Free energy of the six-state Potts ferromagnet on the Cairo pentagonal lattice

The infinite Cairo pentagonal lattice has sites A to F in each cell (x,y). The bonds are A–B, A–C, A–E(0,−1), B–C(1,0), B–D, B–F(0,−1), C–E, D–E, D–F, E–F(−1,0) and their translates, where a bare letter means cell 0. Each site has one of the colours a, b, c, d, e, f, and δᵢⱼ is 1 for equal colours and 0 otherwise. The Boltzmann weight has a factor 3^δᵢⱼ for each bond. Z sums these weights on a box of N sites with free boundaries. Bound p = lim (ln Z)/N, which is −βf per site.

Bounds are rounded outwards (lower ones down, upper ones up). Gaps and percentages come from the printed numbers.

The best product state found is uniform. By Gibbs–Bogoliubov, p is at least any state's entropy plus its mean log weight, here ln 6 + (5/18) ln 3, so p ≥ 2.0969.

Order the sites by y, then x, then letter, and write the weight as a product of one factor W per site, which depends on that site and on a few earlier ones, its shield. Summing over the last site turns its W into a number R(shield), and so on backwards, so each site multiplies Z by between min R and max R. Moving a positive factor from some sites in one W to their translates in another leaves p unchanged, and can make R more even. Each site is numbered 0, and its shield 1, 2, … is the first k of its list, but always includes those before the semicolon, with which it interacts.
A: E(0,−1); F(0,−1), B(−1,0), F(−1,0), E(1,−1), F(1,−1)
B: A, F(0,−1); F(−1,0), E(1,−1), F(1,−1), B(−1,0)
C: A, B(−1,0); F(−1,0), B, E(−1,0), F(1,−1)
D: B; F(−1,0), C, F(1,−1), E(1,−1), E(−1,0)
E: D, C, F(−1,0); E(−1,0), B, F(1,−1)
F: D; E, B, F(1,−1), E(1,−1), F(−1,0)
Shield states are listed up to permuting the colours.

With nothing moved, only the sites that interact with site 0 matter.
A: W = 3^δ₀₁, and R = 3 + 5 = 8 always.
B: W = 3^(δ₀₁ + δ₀₂), so R(aa) = 9 + 5 = 14, R(ab) = 2×3 + 4 = 10.
C: W = 3^(δ₀₁ + δ₀₂), so R(aa) = 9 + 5 = 14, R(ab) = 2×3 + 4 = 10.
D: W = 3^δ₀₁, and R = 3 + 5 = 8 always.
E: W = 3^(δ₀₁ + δ₀₂ + δ₀₃), so R(aaa) = 27 + 5 = 32, R(aab) = R(aba) = R(abb) = 9 + 3 + 4 = 16, R(abc) = 3×3 + 3 = 12.
F: W = 3^δ₀₁, and R = 3 + 5 = 8 always.
Hence 8 × 10 × 10 × 8 × 12 × 8 ≤ e^(6p) ≤ 8 × 14 × 14 × 8 × 32 × 8, and 2.221 ≤ p ≤ 2.498.

At k = 2, move factors from 1,2 of B to 0,2 of A and 1,3 of E to 0,2 of D.
A: W = 3^δ₀₁ · (3/2)^δ₀₂, so R(aa) = 9/2 + 5 = 19/2, R(ab) = 3 + 3/2 + 4 = 17/2.
B: W = 3^(δ₀₁ + δ₀₂) · (2/3)^δ₁₂, so R(aa) = 6 + 5×2/3 = 28/3, R(ab) = 2×3 + 4 = 10.
C: W = 3^(δ₀₁ + δ₀₂), so R(aa) = 9 + 5 = 14, R(ab) = 2×3 + 4 = 10.
D: W = 3^δ₀₁ · (4/3)^δ₀₂, so R(aa) = 4 + 5 = 9, R(ab) = 3 + 4/3 + 4 = 25/3.
E: W = 3^(δ₀₁ + δ₀₂ + δ₀₃) · (3/4)^δ₁₃, so R(aaa) = 81/4 + 5×3/4 = 24, R(aab) = R(abb) = 9 + 3 + 4 = 16, R(aba) = R(abc) = 27/4 + 9/4 + 4×3/4 = 12.
F: W = 3^δ₀₁, and R = 3 + 5 = 8 always.
Hence 17/2 × 28/3 × 10 × 25/3 × 12 × 8 ≤ e^(6p) ≤ 19/2 × 10 × 14 × 9 × 24 × 8, and 2.226 ≤ p ≤ 2.442.

At k = 3, move factors from 1,2 of A to 2,0 of F; 1,2 of B to 0,2 of A; 1,2 of C to 0,3 of A; 2,3 of C to 3,0 of F; 1,2 of D to 0,3 of B; 2,3 of E to 0,3 of C; 1,2 of E to 0,3 of D; 1,3 of E to 0,2 of D and 1,3 of F to 0,1 of D.
A: W = 3^δ₀₁ · (11/12)^δ₁₂ · (7/5)^(δ₀₂ + δ₀₃), so R(aaa) = 539/100 + 5×11/12 = 748/75, R(aab) = R(abc) = 77/20 + 77/60 + 4×11/12 = 44/5, R(aba) = 21/5 + 7/5 + 4 = 48/5, R(abb) = 3 + 49/25 + 4 = 224/25.
B: W = 3^(δ₀₁ + δ₀₂) · (5/7)^δ₁₂ · (11/10)^δ₀₃, so R(aaa) = 99/14 + 5×5/7 = 149/14, R(aab) = 45/7 + 11/14 + 4×5/7 = 141/14, R(aba) = R(abb) = 33/10 + 3 + 4 = 103/10, R(abc) = 2×3 + 11/10 + 3 = 101/10.
C: W = 3^(δ₀₁ + δ₀₂) · (5/7)^(−δ₀₃ + δ₁₂) · (9/10)^δ₂₃, so R(aaa) = 81/10 + 5×9/14 = 396/35, R(aab) = 45/7 + 1 + 4×5/7 = 72/7, R(aba) = 21/5 + 3 + 4 = 56/5, R(abb) = 27/10 + 189/50 + 4×9/10 = 252/25, R(abc) = 2×3 + 7/5 + 3 = 52/5.
D: W = 3^δ₀₁ · (10/11)^δ₁₂ · (7/5)^(δ₀₂ + δ₀₃) · (35/34)^δ₀₁, so R(aaa) = 1029/187 + 5×10/11 = 1879/187, R(aab) = 735/187 + 14/11 + 4×10/11 = 1653/187, R(aba) = 147/34 + 7/5 + 4 = 1653/170, R(abb) = 105/34 + 49/25 + 4 = 7691/850, R(abc) = 105/34 + 2×7/5 + 3 = 1511/170.
E: W = 3^(δ₀₁ + δ₀₂ + δ₀₃) · (5/7)^(δ₁₂ + δ₁₃ + δ₂₃), so R(aaa) = 3375/343 + 5×125/343 = 4000/343, R(aab) = R(aba) = R(abb) = 45/7 + 15/7 + 4×5/7 = 80/7, R(abc) = 3×3 + 3 = 12.
F: W = 3^δ₀₁ · (12/11)^δ₀₂ · (10/9)^δ₀₃ · (34/35)^δ₁₃, so R(aaa) = 3.5325 + 5×0.9714 ≈ 8.390, R(aab) = 3.273 + 1.111 + 4 = 8.384, R(aba) = 3.23810 + 1.05974 + 4×0.97143 ≈ 8.184, R(abb) = 3.000 + 1.212 + 4 = 8.212, R(abc) = 3.000 + 1.091 + 1.111 + 3 = 8.202.
Hence, rounding outwards, 44/5 × 141/14 × 252/25 × 1653/187 × 80/7 × 8.183 ≤ e^(6p) ≤ 748/75 × 149/14 × 396/35 × 1879/187 × 12 × 8.390, and 2.252 ≤ p ≤ 2.336.

Next, arbitrary moved factors are optimized for each side separately, the lower one by a local search. The upper bound is then the Markov entropy decomposition, which replaces the entropy per site by that of a site given its shield. Gaps are relative to Δ = p − 2.0969, the gain over uniformly random states, which is 0.178 at the midpoint of the best bounds.
k | shield states | p ≥ | p ≤ | gap/Δ | time
1 | 12 | 2.221 | 2.498 | 156% | 0.1 s
2 | 15 | 2.239 | 2.392 | 86% | 0.1 s
3 | 30 | 2.263 | 2.313 | 28% | 0.1 s
4 | 90 | 2.271 | 2.288 | 9.6% | 0.2 s
5 | 312 | 2.2731 | 2.2792 | 3.4% | 0.3 s
6 | 1,218 | 2.2743 | 2.2757 | 0.79% | 2 s

The Bethe approximation, 2.2712, lies 1.7% of Δ below the best lower bound. At k = 5, the upper bound is 2.498 with nothing moved, no better with one-site factors, 2.2856 with pairs, 2.2793 with triples and 2.2792 with four-site factors, as with all factors.

The local distribution that attains the k = 6 upper bound has, uncertified, ⟨δᵢⱼ⟩ = 0.392, against 0.167 in the product state. With the weight 3^(δᵢⱼ) changed to w^(δᵢⱼ), the bounds on p are these.
w | product state ≥ | k = 5 ≥ | k = 5 ≤
3/2 | 1.904 | 1.925165 | 1.925203
2 | 1.984 | 2.04877 | 2.04925
5/2 | 2.046 | 2.1642 | 2.1664
3 | 2.096 | 2.2731 | 2.2792
4 | 2.375 | 2.475 | 2.506
5 | 2.713 | 2.722 | 2.756
8 | 3.472 | 3.4735 | 3.4754